Casimir bounds for Mn₁₄ as a polyhedron of 4 triangles, 1 quadrilateral, 2 pentagons and 3 hexagons

All 14 sites are Mn²⁺ (s = 5/2). H = Σ J Sᵢ·Sⱼ over 22 bonds (model values, cm⁻¹):
J = 6 on 5–6, 7–8
J = 3 on 2–14, 3–10, 5–8, 6–7, 10–11, 12–14
J = 1 on 1–2, 1–6, 1–14, 2–3, 3–4, 4–5, 4–10, 7–13, 8–9, 9–10, 9–11, 11–12, 12–13, 13–14
Bound E₀, the lowest of its 7.8×10¹⁰ energies, by splitting H into solvable pieces.

Bounds, including those in the coupled state's steps, are rounded outwards (lower ones down, upper ones up). Gaps, the slack and its shares come from the printed numbers.

If H is a sum of pieces, E₀ is at least the sum of their lowest eigenvalues. S(A) sums the spins on the sites A, so S(A)² = Σ s(s+1) + 2Σ Sᵢ·Sⱼ. Two such spins of sizes a and b, coupled to c (written a ⊗ b → c), have S(A)·S(B) = [c(c+1) − a(a+1) − b(b+1)]/2. Images are under the 4 symmetries generated by (1 4)(2 3)(5 6)(7 8)(9 13)(10 14)(11 12) and (1 9)(2 11)(3 12)(4 13)(5 7)(6 8)(10 14).

Minimizing each bond, E₀ ≥ −14×(5/2)×(5/2 + 1) − 6×3×(5/2)×(5/2 + 1) − 2×6×(5/2)×(5/2 + 1) = −385. That would need S₁₀·S(3,4,9,11) = −4×8.75 = −35, below its minimum −27.5.

A star is a site with some of its neighbours. A linear program shares the couplings among stars:
  0.5 S₂·S(1,3,14) ≥ −0.5×(5/2)×(15/2 + 1) = −10.625; likewise S₃·S(2,4,10), S₁₁·S(9,10,12) and S₁₂·S(11,13,14)
  S₅·S(4,6,8) ≥ −(5/2)×(15/2 + 1) = −21.25; likewise S₆·S(1,5,7), S₇·S(6,8,13) and S₈·S(5,7,9)
  S₁₀·S(3,4,11) ≥ −(5/2)×(15/2 + 1) = −21.25; likewise S₁₀·S(3,9,11), S₁₄·S(1,2,12) and S₁₄·S(2,12,13)
  0.5 S₂·S(1,14) ≥ −0.5×(5/2)×(5 + 1) = −7.5; likewise S₃·S(4,10), S₁₁·S(9,10) and S₁₂·S(13,14)
  0.5 S₅·S(6,8) ≥ −0.5×(5/2)×(5 + 1) = −7.5; likewise S₆·S(5,7), S₇·S(6,8) and S₈·S(5,7)
  3 S₅·S₆ ≥ −3×(5/2)×(5/2 + 1) = −26.25; likewise S₇·S₈
Pairs in several pieces get their full J: 2×0.5 = 1 on 1–2, 2–3; 2×1 + 2×0.5 = 3 on 2–14, 5–8; 3 + 2×1 + 2×0.5 = 6 on 5–6 (and pairs equivalent by symmetry). So E₀ ≥ −4×10.625 − 4×21.25 − 4×21.25 − 4×7.5 − 4×7.5 − 2×26.25 = −325. No weights do better: ⟨Sᵢ·Sⱼ⟩ = −7.5 on 1–2, 2–14, 3–4, 3–10, 9–11, 10–11, 12–13, 12–14; −6.25 on 1–6, 1–14, 2–3, 4–5, 4–10, 5–8, 6–7, 7–13, 8–9, 9–10, 11–12, 13–14; −8.75 on 5–6, 7–8 obeys all such inequalities at this energy. But it makes S(1,2,14)² = 26.25 + 2×(−2×7.5 − 6.25) = −16.25, below its minimum 0.75.

Adding triangles:
  S₅·S(4,6,8) ≥ −(5/2)×(15/2 + 1) = −21.25; likewise S₆·S(1,5,7), S₇·S(6,8,13) and S₈·S(5,7,9)
  0.5 S(1,2,14)² ≥ 0.5×(1/2)×(3/2) = 0.375; likewise S(3,4,10)², S(9,10,11)² and S(12,13,14)²
  0.5 S₂·S(3,14) ≥ −0.5×(5/2)×(5 + 1) = −7.5; likewise S₃·S(2,10), S₁₁·S(10,12) and S₁₂·S(11,14)
  0.5 S₅·S(6,8) ≥ −0.5×(5/2)×(5 + 1) = −7.5; likewise S₆·S(5,7), S₇·S(6,8) and S₈·S(5,7)
  1.5 S₁₀·S(3,11) ≥ −1.5×(5/2)×(5 + 1) = −22.5; likewise S₁₄·S(2,12)
  3 S₅·S₆ ≥ −3×(5/2)×(5/2 + 1) = −26.25; likewise S₇·S₈
Pairs in several pieces get their full J: 2×0.5 = 1 on 2–3; 1.5 + 1 + 0.5 = 3 on 2–14; 3 + 2×1 + 2×0.5 = 6 on 5–6; 2×1 + 2×0.5 = 3 on 5–8 (and pairs equivalent by symmetry). Subtract the squares' s(s+1) terms, 6×8.75 = 52.5. So E₀ ≥ −4×21.25 + 4×0.375 − 4×7.5 − 4×7.5 − 2×22.5 − 2×26.25 − 52.5 = −293.5. Bicliques such as S(5,7)·S(6,8) gain nothing.

S(A)², S(B)² and S(A)·S(B) commute, so mixed pieces are solvable too, bonded or not:
  S₅·S(4,6,8) ≥ −(5/2)×(15/2 + 1) = −21.25; likewise S₆·S(1,5,7), S₇·S(6,8,13) and S₈·S(5,7,9)
  S₁·S(2,14) + 0.875 S(2,14)² is least at 5/2 ⊗ 2 → 1/2: (−7) + 0.875×6 = −1.75 [4 images]
  0.5 S₂·S(3,14) ≥ −0.5×(5/2)×(5 + 1) = −7.5; likewise S₃·S(2,10), S₁₁·S(10,12) and S₁₂·S(11,14)
  0.5 S₅·S(6,8) ≥ −0.5×(5/2)×(5 + 1) = −7.5; likewise S₆·S(5,7), S₇·S(6,8) and S₈·S(5,7)
  0.75 S₁₀·S(3,11) ≥ −0.75×(5/2)×(5 + 1) = −11.25; likewise S₁₄·S(2,12)
  3 S₅·S₆ ≥ −3×(5/2)×(5/2 + 1) = −26.25; likewise S₇·S₈
Pairs in several pieces get their full J: 2×0.5 = 1 on 2–3; 1.75 + 0.75 + 0.5 = 3 on 2–14; 3 + 2×1 + 2×0.5 = 6 on 5–6; 2×1 + 2×0.5 = 3 on 5–8 (and pairs equivalent by symmetry). Subtract the squares' s(s+1) terms, 7×8.75 = 61.25. So E₀ ≥ −4×21.25 − 4×1.75 − 4×7.5 − 4×7.5 − 2×11.25 − 2×26.25 − 61.25 = −288.25.

Any state's mean energy bounds E₀ from above. A collinear state with 2, 4, 6, 8, 10, 12, 13 down frustrates 1–14, 4–10, 9–11, 12–13 and gives −2×37.5 − 6×18.75 − 10×6.25 + 4×6.25 = −225. In a coupled state Sᵢ acts as gᵢS(A) (projection theorem), with g = 1 at first. Joining A to B adds the energy K times the product S(A)·S(B), where K = Σ J gᵢgⱼ over the bonds between them:
  Align S(2,12) to 5: g = 1/2.
  Align S(3,11) to 5: g = 1/2.
  Align S(4,6,13) to 15/2: g = 1/3.
  Align S(5,7,9) to 15/2: g = 1/3.
  S(2,12) with S₁₄, 5 ⊗ 5/2 → 5/2: product (8.75 − 30 − 8.75)/2 = −15, K = 2×3×(1/2) = 3, energy −45; g scales by (30 − 15)/8.75 = 12/7 and −5/7.
  S₁ with S(4,6,13), 5/2 ⊗ 15/2 → 5: product (30 − 8.75 − 63.75)/2 = −21.25, K = 1×(1/3) = 1/3, energy −85/12; g scales by (8.75 − 21.25)/30 = −5/12 and 17/12.
  S(1,4,6,13) with S₈, 5 ⊗ 5/2 → 15/2: product (63.75 − 30 − 8.75)/2 = 12.5, K = 0, energy 0; g scales by (30 + 12.5)/63.75 = 2/3 and 1/3.
  S(1,4,6,8,13) with S(5,7,9), 15/2 ⊗ 15/2 → 0: product (0 − 63.75 − 63.75)/2 = −63.75, K = 2×1×(17/54)×(1/3) + 6×(17/54)×(1/3) + 3×(17/54)×(1/3) + 3×(1/3)×(1/3) + 6×(1/3)×(1/3) + 1×(1/3)×(1/3) = 367/162, energy < −144.42.
  S(2,12,14) with S(3,11), 5/2 ⊗ 5 → 5/2: product (8.75 − 8.75 − 30)/2 = −15, K = 2×1×(1/2)×(6/7) = 6/7, energy −90/7; g scales by (8.75 − 15)/8.75 = −5/7 and 12/7.
  S(2,3,11,12,14) with S₁₀, 5/2 ⊗ 5/2 → 0: product (0 − 8.75 − 8.75)/2 = −8.75, K = 2×3×(6/7) = 36/7, energy −45.
So E₀ ≤ −2×45 − 85/12 − 144.42 − 90/7 < −254.36, with S = 0.

method | certified E₀ | relative gap to −263.31
22 bonds | ≥ −385.00 | 46%
+ 70 stars | ≥ −325.00 | 23%
+ 4 triangles | ≥ −293.50 | 11%
+ 1 biclique | ≥ −293.50 | 11%
20 pieces as above | ≥ −288.25 | 9.5%
best mixed pieces found on pairs, ≤ 6 connected sites, stars or bicliques (0.9 s) | ≥ −287.95 | 9.4%
SDP, ⟨O†O⟩ ≥ 0 for O linear in the spins (28 moments, <0.1 s) | ≥ −320.72 | 22%
SDP, O quadratic (1127 moments, 2 s) | ≥ −265.59 | 0.87%
collinear | ≤ −225.00 | 15%
coupled | ≤ −254.36 | 3.4%
matrix-product state (80 multiplets kept, S = 0, 8 s) | ≤ −263.31 | 0

Uncertified ⟨Sᵢ·Sⱼ⟩, averaged over images, in the matrix-product state (coupled state in brackets): −2.45 (0.00) on 1–2, −6.27 (−6.89) on 1–6, 0.14 (0.00) on 1–14, −6.35 (−6.43) on 2–3, −7.12 (−7.50) on 2–14, −7.54 (−6.89) on 5–6, −6.72 (−6.89) on 5–8. The last split's slack, −263.31 + 288.25 = 24.94, divides among its pieces by how far their means in that state (from unrounded correlations) exceed their minima:
piece | mean | minimum | share with images
S₁·S(2,14) + 0.875 S(2,14)² | 0.54 | −1.75 | 37%
3 S₅·S₆ | −22.6 | −26.25 | 29%
0.5 S₂·S(3,14) | −6.74 | −7.5 | 12%
S₅·S(4,6,8) | −20.53 | −21.25 | 12%
0.5 S₅·S(6,8) | −7.13 | −7.5 | 6%
0.75 S₁₀·S(3,11) | −10.69 | −11.25 | 4%